Pairing of 14 active protons in the orbits above ¹³²Sn: quasi-spin bounds

Above a frozen core, the model keeps five levels (g7/2, d5/2, d3/2, h11/2, s1/2) at ε = 0, 1, 2.4, 2.8, 3 MeV, with room for 4, 3, 2, 6, 1 time-reversed pairs. Of the 14 protons, one in g7/2 and one in d5/2 stay unpaired (seniority 2), and their fixed energy 1 is left out. With p_j pairs in level j, and S₊ = Σ S_j₊ creating a pair in any state,
H = 2 p₂ + 4.8 p₃ + 5.6 p₄ + 6 p₅ − G S₊S₋, G = 0.3 MeV.
Bound the lowest energy E in this sector.

Bounds are rounded outwards (lower ones down, upper ones up), and the terms that go into them to the safe side. Gaps come from the printed numbers, unless stated otherwise.

Blocking leaves Ω = 3, 2, 2, 6, 1 places for 6 pairs. The levels are quasi-spins 3/2, 1, 1, 3, 1/2, with S_j₊S_j₋ = p_j(Ω_j − p_j + 1). The Fermi sea p = (3, 2, 1, 0, 0) gives E ≤ 8.8 − 0.3·(3·1 + 2·1 + 1·2) = 6.7. The total quasi-spin is ≤ 7, so its Casimir gives S₊S₋ ≤ 6·9 = 54 and E ≥ 8.8 − 0.3·54 = −7.4. The state φ that attains 54 fills each level to 3/7, and has energy (3/7)·53.2 − 16.2 ≤ 6.60.

Cauchy–Schwarz. With weights w = 0.24, 0.19, 0.17, 0.34, 0.06 of sum 1, S₊S₋ ≤ Σ S_j₊S_j₋/w_j, so H ≥ Σ f_j(p_j) with convex f_j:
f₁ = −(0.3/0.24) p(4 − p), increments −3.75, −1.25, 1.25
f₂ = 2 p − (0.3/0.19) p(3 − p), increments −1.16, 2.00
f₃ = 4.8 p − (0.3/0.17) p(3 − p), increments 1.27, 4.80
f₄ = 5.6 p − (0.3/0.34) p(7 − p), increments 0.31, 2.07, 3.84, 5.60, 7.36, 9.13
f₅ = 6 p − (0.3/0.06) p(2 − p), increments 1.00
The 6 smallest increments end at 1.25 (next: 1.27) and give p = (3, 1, 0, 1, 1), so E ≥ −3.75 − 1.158 + 0 + 0.305 + 1 ≥ −3.61.

Pair vibrations (RPA). Close the lowest two levels, with five pairs and energy 4. Let b = S_j₋/√Ω_j above and S_j₊/√Ω_j below. Then b†b is at most the number of excitations and [b, b†] ≤ 1, so Bogoliubov's sum of squares for true bosons, if stable, still bounds H from below. Give the bosons the coupling 0.14, and bound the other 0.16 of G by the Casimir. The modes solve
3/z + 2/(z − 2) + 2/(4.8 − z) + 6/(5.6 − z) + 1/(6 − z) = 1/0.14.
At z = 3.588 the left side is at most 0.8362 + 1.2595 + 1.6502 + 2.9822 + 0.4146 < 1/0.14, so this chemical potential is stable, and the roots below that are ≤ 0.453 and 2.752. Their shifts from the closed levels give the zero-point energy, and the extra pair counts at the chemical potential, so E ≥ 4 + 3.588 − (0.453 − 0) − (2.752 − 2) − 0.16·54 ≥ −2.26.

Barta. No off-diagonal element of H is positive, so E is at least the least local energy Hψ/ψ of any ψ > 0. With the amplitude Π x_j^p_j on each placement of the 6 pairs, Hψ/ψ = Σ 2ε_j p_j − G[6 + (Σ p_j/x_j)(Σ (Ω_j − p_j) x_j)]. For x = 1, 0.934, 0.455, 0.353, 0.333, the five lowest of the 67 fillings p and the highest are
(3, 2, 1, 0, 0): 8.8 − 0.3·(6 + 7.34·2.906) ≥ 0.60
(3, 2, 0, 1, 0): 9.6 − 0.3·(6 + 7.975·3.008) ≥ 0.60
(3, 0, 0, 3, 0): 16.8 − 0.3·(6 + 11.499·4.17) ≥ 0.61
(0, 0, 0, 5, 1): 34 − 0.3·(6 + 17.168·6.131) ≥ 0.62
(0, 0, 0, 6, 0): 33.6 − 0.3·(6 + 16.998·6.111) ≥ 0.63
(0, 2, 2, 1, 1): 25.2 − 0.3·(6 + 12.373·4.765) ≥ 5.71
So E ≥ 0.60.

Two-level pieces. Write H as a sum of four pieces, each with one step of the spectrum and a share of G, so that E is at least the sum of their minima. With q pairs above level k, a piece is tridiagonal in q, for two quasi-spins that Perron–Frobenius makes maximal.
k | piece | quasi-spins | q | lowest ≥
1 | 2 q − 0.072 S₊S₋ | 3/2, 11/2 | 3 to 6 | 3.541
2 | 2.8 q − 0.174 S₊S₋ | 5/2, 9/2 | 1 to 6 | −1.390
3 | 0.8 q − 0.051 S₊S₋ | 7/2, 7/2 | 0 to 6 | −1.176
4 | 0.4 q − 0.003 S₊S₋ | 13/2, 1/2 | 0 to 1 | −0.146
Piece 1 has diagonal (3.84, 5.408, 7.264, 9.408) and off-diagonal −0.072·(√96, √140, √108). Shifted by −3.541, its pivots are 0.299, 0.203, 0.140, 1.9 > 0.
Piece 2 has diagonal (0.364, 1.424, 3.18, 5.632, 8.78, 12.624) and off-diagonal −0.174·(√80, √168, √216, √200, √120). Shifted by 1.390, its pivots are 1.75, 1.43, 1.02, 0.616, 0.336, 3.2 > 0.
Piece 4 has diagonal (−0.144, 0.262) and off-diagonal −0.003·(√48). Shifted by 0.146, its pivots are 0.00200, 0.19 > 0.
Summing all four, E ≥ 0.82.

The projected BCS state (S₁₊ + 0.65 S₂₊ + 0.3 S₃₊ + 0.24 S₄₊ + 0.22 S₅₊)⁶|blocked⟩/6! has a squared norm of about 0.402, the t⁶ coefficient of (1 + t)³ (1 + 0.4225 t)² (1 + 0.09 t)² (1 + 0.0576 t)⁶ (1 + 0.0484 t). It has ⟨p⟩ ≈ 2.57, 1.41, 0.597, 1.25, 0.179 and, from unrounded values, Σ 2ε_j⟨p_j⟩ ≤ 13.7368 and ⟨S₊S₋⟩ ≥ 39.5222, so E ≤ 13.7368 − 0.3·39.5222 ≤ 1.881. Barta's least and greatest local energies Hψ/ψ for a converged ψ > 0 (67 components, 20 ms) give 1.861 ≤ E ≤ 1.862, with ⟨p⟩ ≈ 2.57, 1.41, 0.581, 1.26, 0.180. That upper bound is a gain of 4.838 MeV on the sea, of which this projected state misses 0.39%.

The column G = 0.3 gives the gap from each lower bound above to 1.862, as a share of that gain. The other two use their own gains, and retuned, unrounded bounds.
method | G = 0.075 | G = 0.3 | G = 1.2 | time
Casimir | 1417% | 191% | 29% | <1 ms
Cauchy–Schwarz | 455% | 113% | 56% | 50 ms
bosons | 15% | 85% | 18% | 0.1 s
Barta | 136% | 26% | 1.3% | 30 ms
two-level pieces | 179% | 22% | 0.83% | 70 ms